³²P in the d5/2–s1/2–d3/2 shell model with a surface delta force, spin 0

³²P is modelled as seven protons and nine neutrons outside an inert ¹⁶O core, in the finite basis of the orbits 0d5/2, 1s1/2 and 0d3/2 at ε = 0, 0.9 and 5.1 MeV. They interact only through the surface delta force −4πA δ(Ω₁₂), with all radial integrals set to 1 and A = 1 MeV. Bound E, the lowest of the 836 levels with spin I = 0.

Bounds are rounded outwards (lower ones down, upper ones up). Gaps come from the printed numbers, and each set of other percentages is rounded to sum to 100%, counting any unlisted rest.

Diagonal elements of the interaction V, in MeV:
d5/2–d5/2, J = 0…5: −3.00, −1.63, −0.69, −0.91, −0.29, −1.43
d5/2–s1/2, J = 2, 3: −0.80, −2.00 (T = 0) and −1.20, 0 (T = 1)
d5/2–d3/2, J = 1…4: −3.60, −1.43, −0.74, −1.43 (T = 0) and 0, −0.34, 0, −1.14 (T = 1)
s1/2–s1/2, J = 0, 1: −1.00, −1.00
s1/2–d3/2, J = 1, 2: −2.00, −1.20 (T = 0) and 0, −0.80 (T = 1)
d3/2–d3/2, J = 0…3: −2.00, −1.20, −0.40, −1.20
Between J = 0 pairs in d5/2, s1/2, d3/2, V ≈ [−3.00, −1.73, −2.45; −1.73, −1.00, −1.41; −2.45, −1.41, −2.00].

Average over all determinants of protons (d5/2)⁶ (s1/2)¹, neutrons (d5/2)⁶ (s1/2)² (d3/2)¹. Pair counts times means of the unrounded V, isospin 0 then 1, are 21·(−1.2857) + 45·(−0.6000) for d5/2–d5/2, 9·(−1.5000) + 27·(−0.5000) for d5/2–s1/2, 3·(−1.5000) + 9·(−0.5000) for d5/2–d3/2, 1.5·(−1.0000) + 1.5·(−1.0000) for s1/2–s1/2 and 0.5·(−1.5000) + 2.5·(−0.5000) for s1/2–d3/2. With Σε = 7.8, this centroid, taken without regard to spin, is −87.20.

H is the sum over 120 pairs of V + (ε₁ + ε₂)/15, whose lowest eigenvalues, with their (J, T), are at least −5.769 (0, 1), −5.759 (1, 0), −3.341 (3, 0), −3.216 (2, 1), −3.139 (2, 0) and −3.006 (1, 0). So E ≥ 120·(−5.769) ≥ −692.28. By Yang's bound one pair state holds at most 16·10/(2·24) = 10/3 pairs, so filling the multiplets gives E ≥ 10·(−5.769) + 10·(−5.759) + (70/3)·(−3.341) + 50·(−3.216) + (50/3)·(−3.139) + 10·(−3.006) ≥ −436.42.

Minimizing ⟨H⟩ over two-body density matrices that obey necessary conditions gives a lower bound. Coupled to good angular momentum, the matrix has 63 entries, with ⟨I²⟩ = 0 and ⟨T²⟩ ≥ 2. D, Q and G require ⟨O†O⟩ ≥ 0 for O = aa, a†a† and a†a, and T1 and T2 require ⟨O†O + OO†⟩ ≥ 0 for a†a†a† and a†a†a, in blocks labelled by the rank and isospin of O. Where a row's optimum clearly violates a block not yet imposed, one is named. The last row gives up isospin averaging, to fix exactly Z = 7 valence protons.
conditions | blocks, largest size | E ≥ | gap | violated eigenvalue | time
D | 10, 5 | −455.98 | 5744% | G(1, 0): −14 | 20 ms
DQ | 20, 5 | −161.05 | 1070% | G(1, 0): −2.1 | 40 ms
DG | 22, 8 | −106.99 | 214% | Q(2, 0): −0.22 | 60 ms
DQG | 32, 8 | −104.78 | 179% | T2(3/2, 1/2): −0.17 | 70 ms
+T1 | 45, 22 | −104.67 | 177% | T2(3/2, 1/2): −0.13 | 0.2 s
+T2 | 60, 66 | −99.54 | 96% | – | 0.9 s
+sharp Z | 64, 130 | −98.58 | 80% | – | 15 s
From above, diagonalization (20,564 states, 8 s) gives −93.51. So −98.58 ≤ E ≤ −93.51 MeV, with the lower bound from the +sharp Z row, whose own certificate isn't printed. Gaps to that upper bound are shares of 6.31 MeV, the trial state's gain below the centroid.

In the trial state, the DQG certificate's squares make up its gap of 11.27 MeV (G 91%, Q 9%). Of its 12 G blocks, these matter most. Listed, from unrounded values, are the lowest eigenvalue at the DQ optimum, the MeV lost if the block is dropped, its squares' value in the trial state, and the main transitions in its leading square (where that is well determined).
block | eigenvalue | loss | value | transitions
(1, 0) | −2.15 | 11 | 1.45 | –
(2, 1) | −0.46 | 3.7 | 1.57 | 31% s1/2→d5/2, 27% d3/2→s1/2, 23% d3/2→d5/2
(1, 1) | −1.00 | 3.3 | 3.03 | 44% d3/2→d5/2, 24% d5/2→d5/2, 12% d5/2→d3/2
(3, 0) | −2.03 | 2.7 | 1.63 | 40% d3/2→d5/2, 20% d3/2→d3/2, 15% s1/2→d5/2
(2, 0) | −2.09 | 2.3 | 1.15 | 29% d3/2→d5/2, 27% d3/2→s1/2, 14% s1/2→d3/2
(3, 1) | −0.45 | 0.25 | 1.36 | 34% s1/2→d5/2, 25% d5/2→d5/2, 23% d5/2→s1/2
(4, 0) | −1.00 | 0.011 | 0.10 | 71% d3/2→d5/2, 29% d5/2→d3/2

The orbits' occupations (uncertified), and the number of pairs in the fullest J = 0 isotriplet:
optimum | d5/2 | s1/2 | d3/2 | pairs
DQ | 8.14 | 2.57 | 5.29 | 19.96
DQG | 9.29 | 2.88 | 3.83 | 3.80
+T1 | 9.24 | 2.86 | 3.90 | 3.73
+T2 | 10.08 | 2.98 | 2.94 | 3.01
diagonalization | 10.06 | 2.91 | 3.03 | 2.70

The lowest level of each of these spins, with the same H, has these two lower bounds and upper bound:
I | DQG | +T2, proton number fixed exactly | E ≤
0 | −104.78 | −98.58 | −93.51
1 | −104.58 | −98.30 | −93.52
2 | −104.18 | −97.74 | −93.14
3 | −103.55 | −96.88 | −92.65
4 | −102.68 | −95.69 | −91.20
5 | −101.51 | −94.13 | −89.80
6 | −100.01 | −92.19 | −86.85
These figures can't order I = 0, 2, 3, 4 or 5 against I = 1. Above the I = 1 level, I = 6 lies at 1.33 to 11.45 MeV.